Blume–Capel model on the ruby lattice, with J₁, J₂, h and D

The infinite ruby lattice has sites (−1,−1), (2,−1), (1,1), (3,1), (−1,2), (1,3), repeated with periods (5,0) and (0,5), with metric R² = x² + xy + y². Each site has a spin S = 0 or ±1, and H = Σ J SᵢSⱼ + Σ D Sᵢ² − Σ h Sᵢ, counting each pair once, with couplings labelled by symmetry class.

class | R² | example | pairs per site
1 | 3 | (2,−1) to (1,1) | 1
2 | 4 | (1,1) to (3,1) | 1

Bound the ground-state energy per site, E₀, for (J₁, J₂, h, D) = (3, 1, 4, 1), (4, 3, 8, 2), (−8, −4, 1, 2) and (3, −1, 2, 1).

With spatial averages M = ⟨S⟩, Q = ⟨S²⟩ and C = ⟨SᵢSⱼ⟩, the energy per site is E = J₁C₁ + J₂C₂ − hM + DQ. An inequality that holds in every state of a small cluster can be averaged over all the cluster's symmetry images. That makes it a linear constraint on these moments in any configuration, periodic or not. Below, a, b, c, … are the values on a cluster's sites, in order, and brackets give the classes of their pairs. Each step adds a constraint that the last optimum violates, and minimizes E again. The steps were picked from a wider search, with the final certificate known.

For (3, 1, 4, 1), E = −4M + Q + 3C₁ + C₂. Term by term, E ≥ −8 at the moments (M, Q, C₁, C₂) = (1, 0, −1, −1).
On the site a (1,1), the integer N = a has ⟨N⟩ = M and ⟨N²⟩ = Q, so N(N−1) ≥ 0 gives L₁ = −M + Q ≥ 0. It was −1 at the last optimum; now linear programming gives E ≥ −7 at (1, 1, −1, −1).
On (2,−1), (1,1) [in class 1], (a+b)(a+b−1) ≥ 0 gives L₂ = −M + Q + C₁ ≥ 0. It was −1; now E ≥ −4 at (1, 1, 0, −1).
On (1,1), (3,1) [in class 2], (a+b)(a+b−1) ≥ 0 gives L₃ = −M + Q + C₂ ≥ 0. It was −1; now E ≥ −3 at (1, 1, 0, 0).
On the sites of L₂, −a − b + ab ≥ −1 in all 3² states, so L₄ = 1 − 2M + C₁ ≥ 0. It was −1, but (0, 1, −1, −1) still reaches −3.
On the equilateral triangle a (1,1), b (3,1), c (1,3) [all pairs in class 2], (a+b+c)(a+b+c−1) ≥ 0 gives L₅ = −M + Q + 2C₂ ≥ 0. It was −1; now E ≥ −5/2 at (0, 1, −1, −1/2).
On the sites of L₅, ab + ac + bc ≥ −1 in all 3³ states, so L₆ = 1 + 3C₂ ≥ 0. It was −1/2; now E ≥ −7/3 at (0, 1, −1, −1/3).
The certificate is E + 7/3 = 2L₂ + L₄ + (1/3)L₆ + (1 − Q), in which no term is negative. From above, a search of periodic cells suggests S = −1 where y ≡ 1, 4, 7, 8 mod 10; otherwise S = +1 (12-site cell). Per cell SᵢSⱼ sums to −12 over 12 and −4 over 12 pairs, which matches the optimum, so E₀ = −7/3.
Relative to the ordering energy (a uniformly random configuration’s energy minus this one’s), 2/3 + 7/3 = 3, the gap went 189%, 156%, 56%, 22%, 22%, 5.6%, 0, and dropping one constraint reopens it to 22% (L₂), 22% (L₄) or 5.6% (L₆). For general couplings the multipliers are 2J₁ − h on L₂, h − J₁ on L₄, J₂/3 on L₆ and 2J₁ − h − D on (1 − Q). Varying h alone, the proof holds for 3 ≤ h ≤ 5. Above 5 the structure is beaten by S = 0 at (1,1), (−1,4); S = −1 at (−1,−3), (1,−2), (3,1), (2,4); otherwise S = +1, with periods (5,0), (−5,10) (12-site cell), with moments (1/6, 5/6, −2/3, −1/3).

For (4, 3, 8, 2), E = −8M + 2Q + 4C₁ + 3C₂. With L₁ to L₆, E ≥ −10/3 at (1/6, 5/6, −2/3, −1/3).
The certificate is E + 10/3 = L₂ + 3L₄ + L₅ + (1/3)L₆. Take S = 0 at (1,1), (−1,4); S = −1 at (−1,−3), (1,−2), (3,1), (2,4); otherwise S = +1, with periods (5,0), (−5,10) (12-site cell). Per cell SᵢSⱼ sums to −8 over 12 and −4 over 12 pairs, which matches the optimum, so E₀ = −10/3.
Relative to the ordering energy, 4/3 + 10/3 = 14/3, dropping one constraint reopens the gap to 14% (L₂), 57% (L₄), 7.1% (L₅) or 3.6% (L₆). As C₁ = −2/3 + L₂ − L₅ + (2/3)L₆, any configuration within ε of E₀ has −2/3 − ε ≤ C₁ ≤ −2/3 + 2ε.

For (−8, −4, 1, 2), E = −M + 2Q − 8C₁ − 4C₂. With L₁ to L₆, E ≥ −12 at (0, 0, 1, 1).
On the sites of L₃, (a−b)(a−b−1) ≥ 0 gives L₇ = Q − C₂ ≥ 0. It was −1; now E ≥ −11 at (1, 1, 1, 1).
The certificate is E + 11 = L₁ + L₇ + 8(1 − C₁) + 3(1 − C₂). Take S = +1 everywhere. Per cell SᵢSⱼ sums to 6 over 6 and 6 over 6 pairs, which matches the optimum, so E₀ = −11.
Relative to the ordering energy, 4/3 + 11 = 37/3, the gap went 8.1%, 0, and dropping one constraint reopens it to 8.1% (L₇). Dropping just L₁ costs nothing. For general couplings the multipliers are h on L₁, D − h on L₇, −J₁ on (1 − C₁) and h − J₂ − D on (1 − C₂). Varying h alone, the proof holds for 0 ≤ h ≤ 2.

For (3, −1, 2, 1), E = −2M + Q + 3C₁ − C₂. With L₁ to L₇, E ≥ −3 at (0, 1, −1, 1).
The certificate is E + 3 = 2L₂ + (1 − Q) + (1 + C₁) + (1 − C₂). Take S = −1 where x ≡ 2, 4 mod 5; otherwise S = +1 (6-site cell). Per cell SᵢSⱼ sums to −6 over 6 and 6 over 6 pairs, which matches the optimum, so E₀ = −3.
As M = −L₂ − (1 − Q) + (1 + C₁), any configuration within ε of E₀ has −ε ≤ M ≤ ε.

The searches whose results were kept took 0.09 s.